Three electrons on a ring with a lattice of four wells

Three electrons (ħ = m = 1) move in the continuum on a ring of circumference 12, with −6 ≤ x ≤ 6, in the potential v(x) = −0.2 cos(πx/1.5). They have the softened Coulomb repulsion w(r) = 2/√(r² + 0.25) along the chord r = (12/π)|sin(πΔx/12)|. E is the lowest doublet without flux. What does a flux Φ of half a quantum do?

Bounds, including those on w and one-electron levels, are rounded outwards (lower ones down, upper ones up). Gaps come from the printed numbers.

The lowest one-electron levels are:
Φ | orbital | free wavenumber | energy to first order in v | certified at least
0 | 1 | 0 | 0 + 0 | −0.010
0 | 2, 3 | ±(1/6)π | 0.137 + 0 ± 0 | 0.125, 0.125
0 | 4, 5 | ±(1/3)π | 0.548 + 0 ± 0.100 | 0.446, 0.645
½ | 1, 2 | ±(1/12)π | 0.034 + 0 ± 0 | 0.024, 0.024
½ | 3, 4 | ±(1/4)π | 0.308 + 0 ± 0 | 0.288, 0.288
Dropping w gives E ≥ −2 × 0.010 + 0.125 = 0.105, and w ≥ w(12/π) ≥ 0.519 for each of three pairs raises that to 1.662.

A preliminary trial state gives E ≤ 2.34. Bazley's inequality w ≥ P[P(w + c)⁻¹P]⁻¹P − c holds for any projection P and shift c > 0. If P keeps the orbital products with energy under the cutoff 2.34 + 3c, all others stay at or above 2.34, and a finite matrix gives the bound. Projected singly, the pairs in the orbitals (1,1,2), even or odd under exchange, would trade means for harmonic means:
pair | number | ⟨w⟩ | 1/⟨1/(w + 0.2)⟩ − 0.2
(1,1) even | 1 | 1.139 | 0.830
(1,2) odd | 1.5 | 1.139 − 0.489 ≈ 0.650 | 0.616
(1,2) even | 0.5 | 1.139 + 0.489 ≈ 1.628 | 1.197
First order is about 0.105 + 1.139 + 1.5 × 0.650 + 0.5 × 1.628 ≈ 3.033. The cutoff 2.94 keeps 140 doublets and gives 2.332.

Rayleigh–Ritz gives upper bounds, and gaps are relative to w's effect, 2.23.
c | cutoff | states | lower | upper | gap | time
0.2 | 2.94 | 140 | 2.3322 | 2.3341 | 0.085% | 0.12 s
1 | 5.34 | 338 | 2.33305 | 2.33344 | 0.017% | 0.26 s
3 | 11.34 | 1036 | 2.333261 | 2.333314 | 0.0024% | 1.4 s
At the fixed cutoff 5.34, c = 0.05 gives 2.33283, c = 0.5 gives 2.33296, c = 1 gives 2.33305 and c = 1.1 gives only the omitted states' 5.34 − 3 × 1.1 = 2.04. Altogether 2.333261 ≤ E ≤ 2.333314.

The same method encloses the other states.
state | bound without w | main orbitals and weight | lower | upper | minus E
lowest quartet at Φ = 0 | 0.240 | degenerate | 2.2978541 | 2.2978607 | [−0.0354599, −0.0354003]
lowest doublet at Φ = ½ | 0.072 | degenerate | 2.300501 | 2.300555 | [−0.032813, −0.032706]
lowest quartet at Φ = ½ | 0.336 | degenerate | 2.3956567 | 2.3956634 | [0.0623427, 0.0624024]
The flux raises the ground state by between 0.0026403 and 0.0027009. The ground state is a quartet at Φ = 0 and a doublet at Φ = ½.

Other repulsions give:
w | ground state at Φ = 0 | at Φ = ½ | shift
0.2/√(r² + 0.25) | doublet [0.38227, 0.38244] | doublet [0.34921, 0.34938] | [−0.03323, −0.03289]
0.5/√(r² + 0.25) | doublet [0.74880, 0.74916] | doublet [0.71592, 0.71628] | [−0.03324, −0.03252]
1/√(r² + 0.25) | quartet [1.28598, 1.28606] | doublet [1.26843, 1.26869] | [−0.01763, −0.01729]
3/√(r² + 0.25) | quartet [3.29027, 3.29032] | doublet [3.29814, 3.29823] | [0.00782, 0.00796]